A one-dimensional cluster A₂B₂ with contact forces

The real line holds two bosons A of mass 2 and two bosons B of mass 5. H = Σpᵢ²/2mᵢ + Σgᵢⱼδ(xᵢ − xⱼ) over six pairs (ħ = 1), where g(AA) = −2, g(AB) = −1 and g(BB) = −4. Is A₂B₂ stable, and where is the bottom E of its spectrum?

Decimal bounds, including those on the margin of stability, are rounded outwards (lower ones down, upper ones up). Percentages come from the printed bounds.

A pair of reduced mass μ has the cusp exp(−κ|x|), with κ = −μg: κ(AA) = 2 × 1 = 2, κ(AB) = 1 × 10/7 = 10/7 and κ(BB) = 4 × 5/2 = 10. So A₂ is bound at −½ × 2 × 2 = −2, AB is bound at −½ × 10/7 × 1 = −5/7 and B₂ is bound at −½ × 10 × 4 = −20.

Hall–Post: the internal kinetic energy is the sum of the pairs' relative ones with weights (mᵢ + mⱼ)/14, and each weight divides that pair's energy. That gives E ≥ −2/(2/7) − 4 × (5/7)/(1/2) − 20/(5/7) = −285/7 ≥ −40.7143.

Barta: E is at least the least Hψ/ψ of any positive ψ. The product ψ of the six cusps cancels every δ, and decays in each gap at the rate a = Σκ of the pairs spanning it. With vᵢ = −∂ᵢ ln ψ/mᵢ, the four orderings up to reflection have
ordering | a | v | Hψ/ψ = −Σ½mv² | probability
AABB | 34/7, 40/7, 90/7 | −17/7, −3/7, −10/7, 18/7 | −289/49 − 9/49 − 250/49 − 810/49 = −194/7 | 0.5086
ABAB | 34/7, 104/7, 90/7 | −17/7, −2, 1, 18/7 | −289/49 − 10 − 1 − 810/49 = −234/7 | 0.1956
ABBA | 34/7, 104/7, 34/7 | −17/7, −2, 2, 17/7 | −289/49 − 10 − 10 − 289/49 = −1558/49 | 0.2589
BAAB | 90/7, 104/7, 90/7 | −18/7, −1, 1, 18/7 | −810/49 − 1 − 1 − 810/49 = −1718/49 | 0.0369
The least value, in BAAB, proves E ≥ −1718/49 ≥ −35.0613. The probabilities go as 1/Πa, halved for ABBA and BAAB with no separate mirror image, and averaging with their unrounded values gives E ≤ −30.1601.

The v need not be a gradient. Squaring ∂ᵢ + mᵢvᵢ proves E ≥ −max Σ½mv² whenever the separation speeds of two neighbours, before and after their exchange, add up to at least −2g: 4 for AA, 2 for AB and 8 for BB. The optimum rounds to this, with v reversed and negated in mirror images.
ordering | v | Σ½mv²
AABB | −2.73, −0.73, −1.31, 2.69 | 30.3663
ABAB | −2.44, −1.82, 0.76, 2.49 | 30.31245
ABBA | −2.27, −2, 2, 2.27 | 30.3058
BAAB | −2.38, −1, 1, 2.38 | 30.322
In AABB, for instance, AA has 2 × 2 = 4, AB has −0.58 + 2.58 = 2 with ABAB and BB has 2 × 4 = 8. Hence E ≥ −30.3663.

For an upper bound, let the rate in a gap depend freely on the two groups that it separates: a = 5 for A–AB₂, 13 for B–A₂B, 6.4 for A₂–B₂ and 14.7 for AB–AB.
ordering | probability | v | Σ½mv² | contacts Σga
AABB | 0.4796 | −2.5, −0.7, −1.32, 2.6 | 28.00 | −10 − 6.4 − 52 = −68.4
ABAB | 0.2088 | −2.5, −1.94, 0.85, 2.6 | 33.28 | −5 − 14.7 − 13 = −32.7
ABBA | 0.2714 | −2.5, −1.94, 1.94, 2.5 | 31.32 | −5 − 58.8 − 5 = −68.8
BAAB | 0.0402 | −2.6, −0.85, 0.85, 2.6 | 35.25 | −13 − 29.4 − 13 = −55.4
The unrounded entries give E ≤ −30.2398, and sums of 3, 8 and 24 such functions, with identical particles told apart and then symmetrized, give −30.2644, −30.2791 and −30.2860 (1.2 s).

Against E ≤ −30.2860, relative gaps are 34% for Hall–Post, 16% for Barta and 0.16% for the unrounded v, whose bound is −30.3346 (10 ms). Uncertified, the optimum's multipliers (and the trial state) give probability 0.440 (0.460) to AABB, 0.298 (0.287) to ABBA and 0.217 (0.211) to ABAB, the trial state's three likeliest orderings, while ⟨δ⟩ is 3.02 (2.98) for AA, 3.40 (3.40) for AB and 10.25 (10.25) for BB.

The same bound on the fragments gives thresholds of at least −22.8849 for A + AB₂, −22 for A₂ + B₂, at least −4.5001 for B + A₂B and −10/7 for AB + AB. So A₂B₂ is stable, by at least 7.4011, or about 24% of |E|.